The vertical singlet–triplet gap of sulfine, by partitioning

Sulfine, H₂CSO, has a symmetric H₂C–S unit in the yz plane, with z pointing from C to S, and O turned about z by τ from the +y side. It has C–H = 1.09 Å, C–S = 1.62 Å, S–O = 1.50 Å, ∠HCS = 119°, ∠CSO = 114° and τ = 0°. Ĥ is the Coulomb Hamiltonian of 18 electrons (14 more are frozen) in 11 orbitals: 7a′² 8a′² 9a′² 10a′² 11a′² 2a″² 12a′² 13a′² 3a″² of Hartree–Fock (RHF) in cc-pVDZ, and the lowest 2 of the 5 virtual combinations closest to the STO-3G space. Its rounded integrals define a finite-basis problem, not the continuum one. Energies are in mEh, with totals counted from E(RHF) = −511.333 Eh. The Fock levels are 7a′ −1355 (66% on O), 8a′ −1066 (42% on C), 9a′ −813, 10a′ −663 (47% on C), 11a′ −623 (38% on O), 2a″ −560 (47% on S), 12a′ −534 (51% on O), 13a′ −422 (62% on O), 3a″ −370 (45% on C), 4a″ 132 (47% on C) and 14a′ 439 (42% on S). Percentages are uncertified weights of orbitals on sets of like atoms and, below, of vectors in excitations i → a of the RHF determinant (only the largest are listed). The active orbitals are then relaxed to minimize the mean energy of the two states below (CASSCF), and keep their names.

Bound G = E(triplet) − E(singlet) between the lowest states of each spin in these orbitals (labels in Cs), from growing sets of perturbatively selected configurations. Bounds are rounded outwards. Widths are taken from the printed bounds; other table entries, intermediate steps and diagnostics use unrounded values.

As an exception, the bounds on G come from the printed bounds on the two energies. The Ritz bound U is rounded up.

Each set starts from the heaviest configuration in its spin's lowest state, as found by an untimed diagonalization. The kept configurations give a Ritz bound U, with residual r. Replacing Ĥ's block among the others by anything smaller gives a lower bound, as a small Schur complement. Two choices are a flat floor q, and a scaled diagonal U + κ(D − U), with D each configuration's mean energy. The best q and κ are found from that whole block, and proved by Cholesky factorizations. For small r, the scaled bound is usually about U − e₂/κ, where e₂ = Σr²/(D − U) is the second-order correction.

The singlet (642 ¹A′ states) starts from RHF's occupations. Its largest second-order terms are 30.7 (3a″² → 4a″²), 7.92 (12a′ 3a″ → 4a″ 14a′) and 6.92 (2a″ 12a′ → 4a″ 14a′). With a residual norm of 302.00 and q = 152, the flat bound is 80.80 − √(71.20² + 302.00²) ≈ −229.5.
kept | ms | U | ‖r‖ | q | flat bound | e₂ | κ | scaled bound | state that limits κ
1 | 220 | 9.7 | 302 | 152 | −229.5 | 93.0 | 0.32 | −162.8 | 35% 2a″ → 4a″
5 | 250 | −24.1 | 264 | 168 | −215.2 | 53.5 | 0.41 | −133.6 | 45% 3a″ → 4a″
18 | 230 | −52.0 | 202 | 320 | −142.5 | 22.3 | 0.53 | −92.8 | 57% 13a′² → 4a″²
53 | 220 | −68.4 | 96.7 | 411 | −89.6 | 4.46 | 0.65 | −75.6 | 34% 13a′ → 14a′
131 | 270 | −72.3 | 40.7 | 493 | −75.7 | 0.697 | 0.71 | −73.4 | 24% 10a′² 3a″ → 4a″ 14a′²
290 | 380 | −72.95 | 14.4 | 703 | −73.26 | 0.0813 | 0.74 | −73.08 | 14% 9a′² 10a′² → 4a″² 14a′²
With 131 kept, the scaled bound is 0.37 under the uncertified −73.034, and the flat one 2.7. Plain U − e₂ is no bound: with 53 kept it gives −72.86, above that −73.034.

The triplet (741 ³A′ states) starts from 3a″ → 4a″. Its largest second-order terms are 13.8 (2a″ 12a′ → 4a″ 14a′), 6.59 (2a″ 3a″ → 4a″²) and 5.22 (12a′² 3a″ → 4a″ 14a′²). With a residual norm of 274.28 and q = 203, the flat bound is 136.37 − √(66.63² + 274.28²) ≈ −145.9.
kept | ms | U | ‖r‖ | q | flat bound | e₂ | κ | scaled bound | state that limits κ
1 | 300 | 69.8 | 274 | 203 | −145.9 | 62.3 | 0.46 | −39.3 | 72% 2a″ → 4a″
5 | 270 | 52.3 | 244 | 216 | −128.4 | 40.5 | 0.53 | −18.8 | 76% 2a″ → 4a″
18 | 290 | 36.8 | 196 | 235 | −86.9 | 22.1 | 0.57 | −0.8 | 48% 13a′ → 14a′
60 | 270 | 20.8 | 91.5 | 247 | −15.7 | 4.82 | 0.60 | 12.5 | 42% 13a′ → 14a′
148 | 370 | 16.04 | 27.9 | 378 | 13.55 | 0.368 | 0.63 | 15.42 | 61% 12a′ 13a′ → 4a″²
333 | 810 | 15.672 | 5.54 | 450 | 15.586 | 0.0136 | 0.69 | 15.649 | 57% 12a′ 13a′ → 4a″²
With 148 kept, the scaled bound is 0.24 under the uncertified 15.658, and the flat one 2.1. Plain U − e₂ is no bound: with 60 kept it gives 15.98, above that 15.658. Ignoring the signs outside the kept 148, as Gershgorin's discs do, would cut κ from 0.63 to −0.53.

Factorizations show that no other symmetry of either spin in this space falls below its bound. Row by row, with the better lower bound, G lies in [−49.0, 232.6], [5.3, 185.9], [51.2, 129.6], [80.9, 96.4], [87.72, 89.44] and [88.599, 88.752]. The last is [2.4109, 2.4151] eV, with a width of 0.17% of the uncertified |G| = 88.69 mEh. In this space the singlet is lower, as row 2 is the first to show.

Varying S–O, with new orbitals and about 45% kept:
S–O | singlet | energy | triplet | energy | G
1.30 Å | ¹A′, 92% RHF's occupations | [−11.52, −11.40] | ³A′, 98% 3a″ → 4a″ | [100.762, 100.787] | [112.162, 112.307]
1.50 Å | ¹A′, 88% RHF's occupations | [−73.08, −72.95] | ³A′, 94% 3a″ → 4a″ | [15.649, 15.672] | [88.599, 88.752]
1.80 Å | ¹A′, 70% RHF's occupations | [−41.78, −41.58] | ³A′, 79% 3a″ → 4a″ | [15.039, 15.068] | [56.619, 56.848]
2.00 Å | ¹A′, 64% RHF's occupations | [−6.79, −6.57] | ³A′, 71% 12a′ → 14a′ | [32.9, 44.7] | [39.47, 51.49]
2.40 Å | ¹A′, 45% RHF's occupations | [42.029, 42.098] | ³A″, 84% 2a″ → 14a′ | [7.310, 7.317] | [−34.788, −34.712]

So G falls at each step from 1.30 Å to 2.40 Å, and it has opposite signs at 2.00 Å and 2.40 Å.